The Neumann gap of a polyomino of 22 squares

· · · · A · ·
· · · · B · ·
· · · C D E ·
· F · G H I ·
J K L M N O P
Q · R · S T ·
· · U · V · ·

With ∂ψ/∂n = 0 on the boundary of these 22 unit squares, the continuum −∇² has λ₁ = 0. Bound λ₂. Where does the comparison with a graph lose?

Bounds are rounded outwards (lower ones down, upper ones up). Widths come from the printed bounds.

Let m be the mean of ψ on a square. Over adjacent pairs, Σ(m − m′)² ≤ ∫|∇ψ|², and the variance within the squares is at most ∫|∇ψ|²/π². Adding the variances between and within them gives 1/λ₂ ≤ 1/a + 1/π², where a is the gap of the squares' graph Laplacian.

Dropping CG, EI, GM, IO and ST leaves a tree. Join every pair of squares by its path. By Cauchy–Schwarz, 22/a is at most the largest total length of the paths through one link.

link | smaller side | sizes | each side's summed distances to it | total length
MN | FJKLMQRU | 8, 14 | 18, 28 | 8×14 + 14×18 + 8×28 = 588
LM | FJKLQRU | 7, 15 | 11, 42 | 7×15 + 15×11 + 7×42 = 564
HN | ABCDEGHI | 8, 14 | 12, 34 | 8×14 + 14×12 + 8×34 = 552
DH | ABCDE | 5, 17 | 5, 50 | 5×17 + 17×5 + 5×50 = 420
KL | FJKQ | 4, 18 | 4, 60 | 4×18 + 18×4 + 4×60 = 384
NO | OPT | 3, 19 | 2, 49 | 3×19 + 19×2 + 3×49 = 242
JK | JQ | 2, 20 | 1, 79 | 2×20 + 20×1 + 2×79 = 218
BD | AB | 2, 20 | 1, 69 | 2×20 + 20×1 + 2×69 = 198
LR | RU | 2, 20 | 1, 65 | 2×20 + 20×1 + 2×65 = 190
NS | SV | 2, 20 | 1, 51 | 2×20 + 20×1 + 2×51 = 162
JQ | Q | 1, 21 | 0, 99 | 21 + 99 = 120
AB | A | 1, 21 | 0, 89 | 21 + 89 = 110
RU | U | 1, 21 | 0, 85 | 21 + 85 = 106
FK | F | 1, 21 | 0, 81 | 21 + 81 = 102
CD | C | 1, 21 | 0, 71 | 21 + 71 = 92
DE | E | 1, 21 | 0, 71 | 21 + 71 = 92
SV | V | 1, 21 | 0, 71 | 21 + 71 = 92
OP | P | 1, 21 | 0, 69 | 21 + 69 = 90
OT | T | 1, 21 | 0, 69 | 21 + 69 = 90
GH | G | 1, 21 | 0, 59 | 21 + 59 = 80
HI | I | 1, 21 | 0, 59 | 21 + 59 = 80

So a ≥ 11/294 and λ₂ ≥ 0.0372. The full Laplacian has the diagonal (1, 2, 2, 4, 2, 1, 3, 4, 3, 2, 3, 3, 3, 4, 4, 1, 1, 2, 3, 2, 1, 1). With 0.0893 taken off it, the pivots are 0.911, 0.813, 1.91, 2.16, 1.45, 0.911, 2.22, 2.51, 1.40, 1.91, 1.29, 2.14, 1.73, 2.15, 1.90, 0.384, 0.038, −1.96, 3.58, 2.05, 0.263, 0.00070. Only R's is negative, so a > 0.0893 and λ₂ ≥ 0.0884. From above, try a bilinear ψ with these corner values:

  ·   ·   ·   · −11 −11   ·   ·
  ·   ·   ·   · −11 −10   ·   ·
  ·   ·   ·  −7  −8  −9  −9   ·
  ·  17  18  −5  −6  −8  −8   ·
 21  18  15   2  −4  −7  −8  −9
 21  20  12   7  −4  −7  −8  −9
 22  22  11  12  −8  −8  −8   ·
  ·   ·  12  12  −8  −8   ·   ·

Summed from A to V, ∫|∇ψ|² = (4 + 28 + 30 + 28 + 6 + 28 + 220 + 52 + 4 + 34 + 208 + 556 + 496 + 54 + 6 + 6 + 16 + 84 + 60 + 4 + 4 + 0)/6 = 964/3, ∫ψ² = (4162 + 3262 + 1536 + 2176 + 2604 + 10414 + 484 + 1432 + 2164 + 14416 + 9604 + 3178 + 244 + 1116 + 2028 + 2604 + 16264 + 4002 + 1668 + 2164 + 4972 + 2304)/36 = 46399/18 and ∫ψ = 7/4. Without its mean, ψ gives λ₂ ≤ 0.125. On triangles of diameter h, Crouzeix–Raviart elements with Liu's correction, and conforming linear ones, give these lower and upper bounds:

h | edges | lower | upper | width/upper | time
1 | 150 | 0.095 | 0.129 | 26% | 7 ms
1/2 | 564 | 0.104 | 0.119 | 13% | 10 ms
1/4 | 2184 | 0.1086 | 0.1140 | 4.7% | 30 ms
1/8 | 8592 | 0.1102 | 0.1124 | 2.0% | 0.2 s (also bounding λ₃ to λ₆)

Test each step on an accurate normalized trial state, of energy 0.1113 (uncertified). Its Σ(m − m′)² is 0.08984, which is 81% of that energy. Its means carry 99.2% of the norm, and their Rayleigh quotient on the graph is 0.0906, against a ≈ 0.0893. The largest jumps in m are 0.18 at LM, 0.14 at KL, 0.11 at MN and 0.075 at GM.